Barta and Temple with polynomials for a linear-plus-quadratic potential in a disc

(a) A particle in the unit disc, with ψ = 0 on the boundary, has H = −∇² + V with V = 2r² − 2r (ħ²/2m = 1). E₀ is its lowest energy with angular momentum ℓ = 1. Enclose E₀.
(b) As in (a), with V = 2r² − 12r.
(c) As in (a), with V = 2r² − 30r.

Bounds are rounded outwards (lower ones down, upper ones up), the second level without V is rounded down, and energy variances are rounded up. Gaps and percentages come from the rounded numbers as printed.

(a) Writing ψ = re^(iθ)f(r) makes f a radial function in 4 dimensions, with ∇²f = f″ + 3f′/r and weight r³.

If f > 0 inside, Barta's inequality gives E₀ ≥ inf U, where U = Hf/f.

For f = (1 − r)(1 − r/2) = 1 − 3r/2 + r²/2, Hf = 9/(2r) − 4 − 2r + 5r² − 4r³ + r⁴, and
  r(2 − r)(1 − r)(U − 71/6) = 9 − 95r/3 + 63r²/2 − 11r³/6 − 8r⁴ + 2r⁵ = (r − 2/3)²[2r(r − 4/3)² + (1637/84 − 241r/18)] + (961/756)(r − 16/31)² ≥ 0
so E₀ ≥ 71/6 > 11.8333.

For f = (1 − r)(1 + 4r/5 − r²) = 1 − r/5 − 9r²/5 + r³, Hf = 3/(5r) + 72/5 − 17r + 12r²/5 + 16r³/5 − 28r⁴/5 + 2r⁵, and
  r(5 + 4r − 5r²)(U − 27/2) = 3 + 15r/2 − 64r² + 139r³/2 + 18r⁴ − 10r⁵ = (r − 1/2)²[r(1 − r)(2 + 10r) + 78r + 47/4] + (9/4)(r − 1/6)² ≥ 0
so E₀ ≥ 27/2 = 13.5.

Without V the second level of this sector is j² > 49, with j the second zero of the Bessel function of order 1. As
  V + 1/2 = 1/2 − 2r + 2r² = 2(r − 1/2)² ≥ 0
H's second level is E₁ ≥ 49 − 1/2 > 48 = ρ. If E₁ ≥ ρ, then (H − E₀)(H − ρ) ≥ 0, so a state of mean energy η < ρ and variance σ² gives Temple's bounds η − σ²/(ρ − η) ≤ E₀ ≤ η.

For f = 1 − r/4 − 7r²/4 + r³, (H − 14)f = 3/(4r) − 27r/2 + 27r² − 11r³ − 11r⁴/2 + 2r⁵. Averaging over the normalized measure, ⟨rⁿ⟩ = 4/(n + 4). Then
  ‖f‖² = ⟨1 − r/2 − 55r²/16 + 23r³/8 + 41r⁴/16 − 7r⁵/2 + r⁶⟩ = 1 − 2/5 − 55/24 + 23/14 + 41/32 − 14/9 + 2/5 = 155/2016
  (f, (H − 14)f) = ⟨3/(4r) − 3/16 − 237r/16 + 249r²/8 + 47r³/8 − 127r⁴/2 + 397r⁵/8 − 15r⁶/8 − 9r⁷ + 2r⁸⟩ = 1 − 3/16 − 237/20 + 83/4 + 47/14 − 127/4 + 397/18 − 3/4 − 36/11 + 2/3 = 1061/55440
  ‖(H − 14)f‖² = ⟨9/(16r²) − 81/4 + 81r/2 + 663r²/4 − 2949r³/4 + 1029r⁴ − 891r⁵/2 − 230r⁶ + 229r⁷ − 55r⁸/4 − 22r⁹ + 4r¹⁰⟩ = 9/8 − 81/4 + 162/5 + 221/2 − 2949/7 + 1029/2 − 198 − 92 + 916/11 − 55/12 − 88/13 + 8/7 = 6283/120120
so η = 14 + (1061/55440)/(155/2016) = 121472/8525 and σ² = (6283/120120)/(155/2016) − (2122/8525)² < 0.619. Thus E₀ ≥ 121472/8525 − 0.619/(48 − 121472/8525) > 14.2305.

So 14.2305 ≤ E₀ ≤ 14.2490, a gap of 0.13% of the kinetic energy (14.7). Numerically (uncertified) E₀ ≈ 14.24364. On the same scale the lower bounds 11.8333, 13.5000 and 14.2305 miss it by 16%, 5.1% and 0.089%, and the upper by 0.036%.

(b) For f = (1 − r)(1 + r/2) = 1 − r/2 − r²/2, Hf = 3/(2r) + 4 − 12r + 8r² + 5r³ − r⁴, and
  r(1 − r)(2 + r)(U − 11/2) = 3 − 3r − 37r²/2 + 43r³/2 + 10r⁴ − 2r⁵ = (r − 1/2)²[r²(8 − 2r) + 30r + 15/2] + 2(r − 3/4)² ≥ 0
so E₀ ≥ 11/2 = 5.5.

For f = (1 − r)(1 + r − r²) = 1 − 2r² + r³, Hf = 16 − 27r + 2r² + 24r³ − 16r⁴ + 2r⁵, and
  (1 − r)(1 + r − r²)(U − 15/2) = 17/2 − 27r + 17r² + 33r³/2 − 16r⁴ + 2r⁵ = (r − 2/3)²[(1 − r)[r(34/3 − 2r) + 27/2] + 283/69] + (3025/1242)(r − 29/55)² ≥ 0
so E₀ ≥ 15/2 = 7.5.

As
  V + 10 = 10 − 12r + 2r² = (1 − r)(10 − 2r) ≥ 0
H's second level is E₁ ≥ 49 − 10 = 39 = ρ.

For f = 1 + r/2 − 3r² + 3r³/2, (H − 9)f = −3/(2r) + 15 − 39r + 23r² + 47r³/2 − 24r⁴ + 3r⁵. Averaging over the normalized measure, ⟨rⁿ⟩ = 4/(n + 4). Then
  ‖f‖² = ⟨1 + r − 23r²/4 + 21r⁴/2 − 9r⁵ + 9r⁶/4⟩ = 1 + 4/5 − 23/6 + 21/4 − 4 + 9/10 = 7/60
  (f, (H − 9)f) = ⟨−3/(2r) + 57/4 − 27r − 175r²/4 + 349r³/2 − 559r⁴/4 − 45r⁵ + 435r⁶/4 − 45r⁷ + 9r⁸/2⟩ = −2 + 57/4 − 108/5 − 175/6 + 698/7 − 559/8 − 20 + 87/2 − 180/11 + 3/2 = −379/9240
  ‖(H − 9)f‖² = ⟨9/(4r²) − 45/r + 342 − 1239r + 4281r²/2 − 1017r³ − 2033r⁴ + 3043r⁵ − 3143r⁶/4 − 990r⁷ + 717r⁸ − 144r⁹ + 9r¹⁰⟩ = 9/2 − 60 + 342 − 4956/5 + 1427 − 4068/7 − 2033/2 + 12172/9 − 3143/10 − 360 + 239 − 576/13 + 18/7 = 107/1638
so η = 9 + (−379/9240)/(7/60) = 9323/1078 and σ² = (107/1638)/(7/60) − (379/1078)² < 0.437. Thus E₀ ≥ 9323/1078 − 0.437/(39 − 9323/1078) > 8.6340.

So 8.6340 ≤ E₀ ≤ 8.6485, a gap of 0.098% of the kinetic energy (14.8). Numerically (uncertified) E₀ ≈ 8.64170. On the same scale the lower bounds 5.5000, 7.5000 and 8.6340 miss it by 21%, 7.7% and 0.052%, and the upper by 0.046%.

(c) For f = (1 − r)(1 + r) = 1 − r², Hf = 8 − 30r + 2r² + 30r³ − 2r⁴, and
  (1 − r)(1 + r)(U + 39/8) = 103/8 − 30r − 23r²/8 + 30r³ − 2r⁴ = (r − 5/8)²[r(55/2 − 2r) + 969/32] + 2(r − 185/256)² + 63/32768 ≥ 0
so E₀ ≥ −39/8 > −4.88.

As
  V + 28 = 28 − 30r + 2r² = (1 − r)(28 − 2r) ≥ 0
H's second level is E₁ ≥ 49 − 28 = 21 = ρ.

For f = 1 − r, (H + 1)f = 3/r + 1 − 31r + 32r² − 2r³. Averaging over the normalized measure, ⟨rⁿ⟩ = 4/(n + 4). Then
  ‖f‖² = ⟨1 − 2r + r²⟩ = 1 − 8/5 + 2/3 = 1/15
  (f, (H + 1)f) = ⟨3/r − 2 − 32r + 63r² − 34r³ + 2r⁴⟩ = 4 − 2 − 128/5 + 42 − 136/7 + 1 = −1/35
  ‖(H + 1)f‖² = ⟨9/r² + 6/r − 185 + 130r + 1013r² − 1988r³ + 1148r⁴ − 128r⁵ + 4r⁶⟩ = 18 + 8 − 185 + 104 + 2026/3 − 1136 + 574 − 512/9 + 8/5 = 137/45
so η = −1 + (−1/35)/(1/15) = −10/7 and σ² = (137/45)/(1/15) − (3/7)² = 6686/147. Thus E₀ ≥ −10/7 − (6686/147)/(21 + 10/7) = −1628/471 > −3.46.

So −3.46 ≤ E₀ ≤ −1.42, a gap of 13% of the kinetic energy (15.3). Numerically (uncertified) E₀ ≈ −1.832. On the same scale the lower bounds −4.88 and −3.46 miss it by 20% and 11%, and the upper by 2.7%.